A triangle in the magnetic field B = 1.2

The vertices are (0, 0), (7, 3) and (5, 6). Bound the lowest eigenvalue λ₁ of the continuum (−i∇ − A)², with curl A = B and hard walls.

Bounds, including that on |A|, are rounded outwards (lower ones down, upper ones up). Percentages come from the printed bounds.

The flux is 1.2×13.5/2π = 2.58 quanta. Take A = B(0.3x − 0.5y + 0.2, 0.5x − 0.3y − 1.4).

corner | A/B | squared
(0, 0) | (0.2, −1.4) | 2
(7, 3) | (0.8, 1.2) | 2.08
(5, 6) | (−1.3, −0.7) | 2.18

So |A| ≤ 1.48B, and by the triangle inequality no √λₙ moves faster than 1.48 per unit of B. If the bound so carried for level n exceeds Ritz value n − 1, Lehmann–Goerisch restores tight lower bounds below n. Each step thus spends at least one level. At B = 0, where Lehmann–Goerisch starts the chain from Liu's bound on a higher level, 2.0252 ≤ λ₁ ≤ 2.0253. Each row carries one bound to the next field, checks it against the Ritz value below it, and encloses λ₁ there.

at the old B | new B | carried bound | Ritz | λ₁
λ₁₈ ≥ 23.25 | 0.16 | (√23.25 − 0.2368)² ≥ 21.02 | λ₁₇ ≤ 20.73 | 2.029 to 2.030
λ₁₆ ≥ 20.17 | 0.22 | (√20.17 − 0.0888)² ≥ 19.38 | λ₁₅ ≤ 19.19 | 2.032 to 2.033
λ₁₅ ≥ 19.10 | 0.25 | (√19.10 − 0.0444)² ≥ 18.71 | λ₁₄ ≤ 18.53 | 2.034 to 2.035
λ₁₄ ≥ 18.51 | 0.36 | (√18.51 − 0.1628)² ≥ 17.13 | λ₁₃ ≤ 17.00 | 2.045 to 2.046
λ₁₃ ≥ 16.86 | 0.43 | (√16.86 − 0.1036)² ≥ 16.01 | λ₁₂ ≤ 15.90 | 2.053 to 2.054
λ₁₂ ≥ 15.84 | 0.49 | (√15.84 − 0.0888)² ≥ 15.14 | λ₁₁ ≤ 15.09 | 2.062 to 2.063
λ₁₁ ≥ 15.00 | 0.61 | (√15.00 − 0.1776)² ≥ 13.65 | λ₁₀ ≤ 13.59 | 2.082 to 2.083
λ₁₀ ≥ 13.51 | 0.72 | (√13.51 − 0.1628)² ≥ 12.33 | λ₉ ≤ 12.23 | 2.105 to 2.106
λ₉ ≥ 12.20 | 0.8 | (√12.20 − 0.1184)² ≥ 11.38 | λ₈ ≤ 11.30 | 2.124 to 2.125
λ₈ ≥ 11.28 | 0.88 | (√11.28 − 0.1184)² ≥ 10.49 | λ₇ ≤ 10.41 | 2.144 to 2.145
λ₇ ≥ 10.38 | 1.04 | (√10.38 − 0.2368)² ≥ 8.910 | λ₆ ≤ 8.858 | 2.191 to 2.192
λ₆ ≥ 8.850 | 1.17 | (√8.850 − 0.1924)² ≥ 7.742 | λ₅ ≤ 7.628 | 2.234 to 2.235
λ₅ ≥ 7.625 | 1.2 | (√7.625 − 0.0444)² ≥ 7.381 | λ₄ ≤ 6.500 | 2.24564 to 2.24565

After 13 steps with 651 quintic functions (2.4 s), 2.24564 ≤ λ₁ ≤ 2.24565, a width of 0.0045% of the magnetic shift, which is about 2.24565 − 2.0252 = 0.22045. Also 3.623 ≤ λ₂ ≤ 3.624 and 5.177 ≤ λ₃ ≤ 5.178. The Landau bound λ₁ ≥ B reaches 53% of λ₁, and the diamagnetic bound, which is the field-free 2.0252, reaches 90%. Uncertified, the field-free state has the position covariance C ≈ [0.442, 0.156; 0.156, 0.361], so its shift B² det C/tr C ≈ 0.242 in the best linear gauge is 1.10 times the true one.